Bose–Bose mixture on the square brush at filling 1/4 + 1/4

Each site of the infinite square brush (a square lattice of A sites, each with one B site hanging from it) holds any number of bosons a and b, with n = n_a + n_b. An A site (1/2 of all) has 4 square bonds and 1 pendant bond, and a B site has 1 pendant bond.
H = −Σ_square K_ij − ¼ Σ_pendant K_ij + Σ u_i, with K_ij = a_i†a_j + b_i†b_j + h.c. and u = 4n_a(n_a − 1) + 4n_b(n_b − 1) − 4n_a n_b.
Bound e, the lowest energy per site at mean density ⟨n_a⟩ = 1/4 and ⟨n_b⟩ = 1/4.

Bounds and percentage ranges are rounded outwards (lower ends down, upper ends up). Gaps and other percentages come from the printed numbers.

Anderson's bound writes H as a sum of overlapping cluster Hamiltonians h, each at least its lowest level. A chemical potential handles the density: replacing u by v = u + 4.2n shifts e by 2.1. Each h conserves N = Σ n, so small N can be diagonalized (levels at or near the minimum are rounded down, to certified floors). For the tail of large N, h is bounded by a sum of one-site floors, since ±K_ij ≤ n_i + n_j, and minimizing over the composition gives u ≥ n² − 4n.
A square bond has h = −K₁₂ + (4/17)(v₁ + v₂). On |a, b⟩, |ab, 0⟩ (symmetrized) it is [168/85, −2; −2, 88/85]. For N = 0…7 the lowest levels, with their (N_a, N_b), are 0, −0.012 (1, 0), −0.5488 (1, 1), −0.296 (2, 1), −0.518 (2, 2), 0.186 (3, 2), 0.416 (3, 3), 1.554 (4, 3). For whole n the floor is (4/17)n² − (81/85)n ≥ 0.7n − 242/85 on each end, so h ≥ 0.7N − 484/85, which is at least −0.0942 from N = 8 on.
A pendant bond, from A to B, has h = −¼K₁₂ + (1/17)v₁ + v₂. On |0, ab⟩, |b, a⟩, |a, b⟩, |ab, 0⟩ it is [4.4, −1/4, −1/4, 0; −1/4, 378/85, 0, −1/4; −1/4, 0, 378/85, −1/4; 0, −1/4, −1/4, 22/85]. For N = 0…4 the lowest levels, with their (N_a, N_b), are 0, 0.231 (1, 0), 0.229 (1, 1), 0.693 (2, 1), 0.925 (2, 2). For whole n the floor is (1/17)n² − (81/340)n ≥ 0.3n − 83/68 on A and n² − 0.05n ≥ 0.3n on B, so h ≥ 0.3N − 83/68, which is at least 0.2794 from N = 5 on.
So e ≥ −2.1 − 0.5488 + 1/2 × 0 ≥ −2.649.

Trial states bound e from above. The best Gutzwiller product of one-site states that was found has probabilities P(0), P(1), … ≈ 0.356, 0.355, 0.234, 0.049, 0.006, <0.001, … with |⟨a⟩| = 0.65 and |⟨b⟩| = 0.65 on A, and 0.996, 0.004, <0.001, … with |⟨a⟩| = 0.04 and |⟨b⟩| = 0.04 on B. From its unrounded amplitudes, on-site energy −0.32 and hopping −1.721 give e ≤ −2.041. Products of clusters of 2 and 1 sites, holding 1/4 of the square bonds, give −2.051.

In the table, a cluster's bonds first have equal weights within a class, each with its share of its ends. Then each u, n_a, n_b and bond gets its own weight. The chemical potential is optimized for every entry. Sectors up to the listed N (lower for a row's smaller clusters) are certified one by one, on symmetric states, which hold the lowest level by Perron–Frobenius. An asterisk means that the tail's floor is reached, so a higher N could do better. Gaps from the reweighted bounds to −2.051 are relative to T = 1.72, the size of the hopping energy in the cluster product.
clusters | sites | N ≤ | states in the largest sector | e ≥ (equal) | e ≥ (reweighted) | gap | seconds
bonds | 2, 2 | 18 | 100 | −2.647 | −2.573* | 30% | 5
pairs of adjacent bonds of one class + pendant bonds | 3, 2 | 26 | 5537 | −2.445 | −2.349* | 17% | 64
4-rings + pendant bonds | 4, 2 | 20 | 10562 | −2.380 | −2.305* | 15% | 44

For the 4-rings + pendant bonds, leaving the weights of n or of u unoptimized gives −2.355 or −2.324. With all weights free, also making equivalent sites agree on every P(n) up to n = 4 gives −2.293. Thus −2.293 ≤ e ≤ −2.051, and the Gutzwiller bound is too high by 0.58% to 15% of T.

With the hopping scaled by s, using reweighted bonds:
s | e ≥ | Gutzwiller e ≤
1/4 | −1.209 | −1.007
1/2 | −1.622 | −1.254
3/4 | −2.087 (limited by the tail) | −1.624
5/4 | −3.061 (limited by the tail) | −2.481
3/2 | −3.556 (limited by the tail) | −2.935
2 | −4.551 (limited by the tail) | −3.871
As e is concave in s, the true hopping energy at s = 1 is at least (−4.551 + 2.051)/1 = −2.5 and at most (−2.051 + 1.209)/0.75 < −1.122.